Bounds on the pair-binding energy of a 12-site piece of the triangular lattice in the attractive Hubbard model

The sites, with one orbital each, lie on a triangular grid:

   1   2   3   4   5
 6   7       8       9
          10  11  12

The 16 nearest-neighbour bonds are 1–2–3–4–5, 6–7, 10–11–12, 1–6, 1–7, 2–7, 3–8, 4–8, 5–9, 8–10, 8–11 and 9–12. The Hamiltonian is H = −t Σ hᵢⱼ + U Σ nᵢ↑nᵢ↓, where hᵢⱼ = Σσ (c†ᵢσ cⱼσ + h.c.) hops along a bond. Here t = 1 and U = −2, so energies are in units of t.

E(N) is the lowest energy of this finite lattice model with N electrons and any spin. We bound Δ = E(8) + E(6) − 2E(7).

Bounds are rounded outwards (lower ones down, upper ones up). Differences and percentages come from the printed numbers.

The one-electron levels are −2.876, −2.522, −1.461, −1.414, −0.388, 0.256, 0.770, 1, 1.262, 1.414, 1.958 and 2, so seven free electrons leave an open shell, with one in the orbital at −1.414. Site by site, the frontier orbital is (0, 0, 0, 0.24, 0.57, 0, 0, −0.24, 0.57, −0.34, −0.24, 0.24) at −1.414.

energy | N = 6 | N = 7 | N = 8 | second difference
free electrons | −13.718 | −15.132 | −16.546 | 0.000
least interaction energy | −6 | −6 | −8 | −2
best determinant found (upper bounds) | −15.535 | −17.208 | −19.360 | −0.479
Lanczos vector (upper bounds) | −15.976 | −17.634 | −19.890 | −0.598

The Lanczos vectors have spins 0, 1/2 and 0. To prove Δ < 0, a lower bound on E(7) must exceed the mean of its neighbours' upper bounds, −17.933. For each N we minimize ⟨H⟩ over moments for which ⟨A†B⟩ is a positive semidefinite matrix and ⟨A†(Σnᵢ − N)⟩ = 0, averaging over the symmetry (1↔7), and verify the dual solution in interval arithmetic. For N = 7 every multiplet has a member with total Sᶻ = ½, so that is fixed too. Rung 0 draws A and B from 1, cᵢσ, nᵢ, nᵢ↑nᵢ↓, cᵢ↑cᵢ↓ and the spins Sᵢ, and each later rung adds a family, all together with adjoints, spin-rotated images and i ↔ j.

rung | added | most moments | seconds | E(6) ≥ | E(7) ≥ | E(8) ≥ | Δ ≥ | Δ ≤
0 | – | 758 | 0.6 | −19.718 | −21.132 | −24.546 | −8.996 | 6.398
1 | nᵢ↓cᵢ↑ on the 12 sites | 1092 | 1.3 | −16.442 | −18.190 | −20.204 | −1.378 | 0.514
2 | c†ⱼ↓cᵢ↑cᵢ↓ on the 16 bonds | 2694 | 16 | −16.393 | −18.072 | −20.142 | −1.267 | 0.278

No rung decides the sign of Δ, which the trial states put at −0.598. The last brackets on the three energies are 0.417, 0.438 and 0.252 wide, which makes that on Δ 1.545 wide, or 258% of the trial states' |Δ|.

Rung 2 gives these bounds when it is told less about the sector. With only the mean number fixed, it admits an equal mixture of 6 and 8 electrons, so no list of operators could prove Δ < 0.

rung 2 with | E(6) ≥ | E(7) ≥ | E(8) ≥ | Δ ≥ | Δ ≤
no condition on Sᶻ | −16.393 | −18.381 | −20.142 | −1.267 | 0.896
only ⟨Σnᵢ⟩ = N | −16.393 | −18.381 | −20.142 | −1.267 | 0.896

These are some of the last rung's uncertified moments, with the symmetry-averaged trial states' in brackets.

moment | N = 6 | N = 7 | N = 8
⟨n₁⟩ | 0.601 (0.628) | 0.601 (0.621) | 0.621 (0.633)
⟨n₂⟩ | 0.449 (0.436) | 0.509 (0.449) | 0.513 (0.438)
⟨n₃⟩ | 0.505 (0.562) | 0.582 (0.533) | 0.666 (0.640)
⟨n₄⟩ | 0.565 (0.657) | 0.634 (0.517) | 0.756 (0.785)
⟨n₅⟩ | 0.392 (0.264) | 0.584 (0.552) | 0.746 (0.735)
⟨n₆⟩ | 0.333 (0.344) | 0.380 (0.342) | 0.398 (0.353)
⟨n₈⟩ | 0.691 (0.672) | 0.718 (0.791) | 0.740 (0.739)
Σ⟨nᵢ↑nᵢ↓⟩ | 1.542 (1.382) | 1.788 (1.516) | 2.176 (1.973)

Around other electron numbers, rung 2 gives:

N | E(N) ≥ | E(N) ≤ | Δ ≥ | trial Δ | Δ ≤
3 | −9.006 | −8.835 | – | – | –
4 | −12.055 | −11.940 | 0.916 | 1.349 | 1.579
5 | −13.958 | −13.696 | −1.056 | −0.524 | 0.000
6 | −16.393 | −15.976 | −0.078 | 0.622 | 1.456
7 | −18.072 | −17.634 | −1.267 | −0.598 | 0.278
8 | −20.142 | −19.890 | 0.477 | 1.271 | 1.775
9 | −21.231 | −20.875 | −1.113 | −0.436 | 0.276
10 | −22.721 | −22.296 | 0.019 | 0.844 | 1.694
11 | −23.342 | −22.873 | – | – | –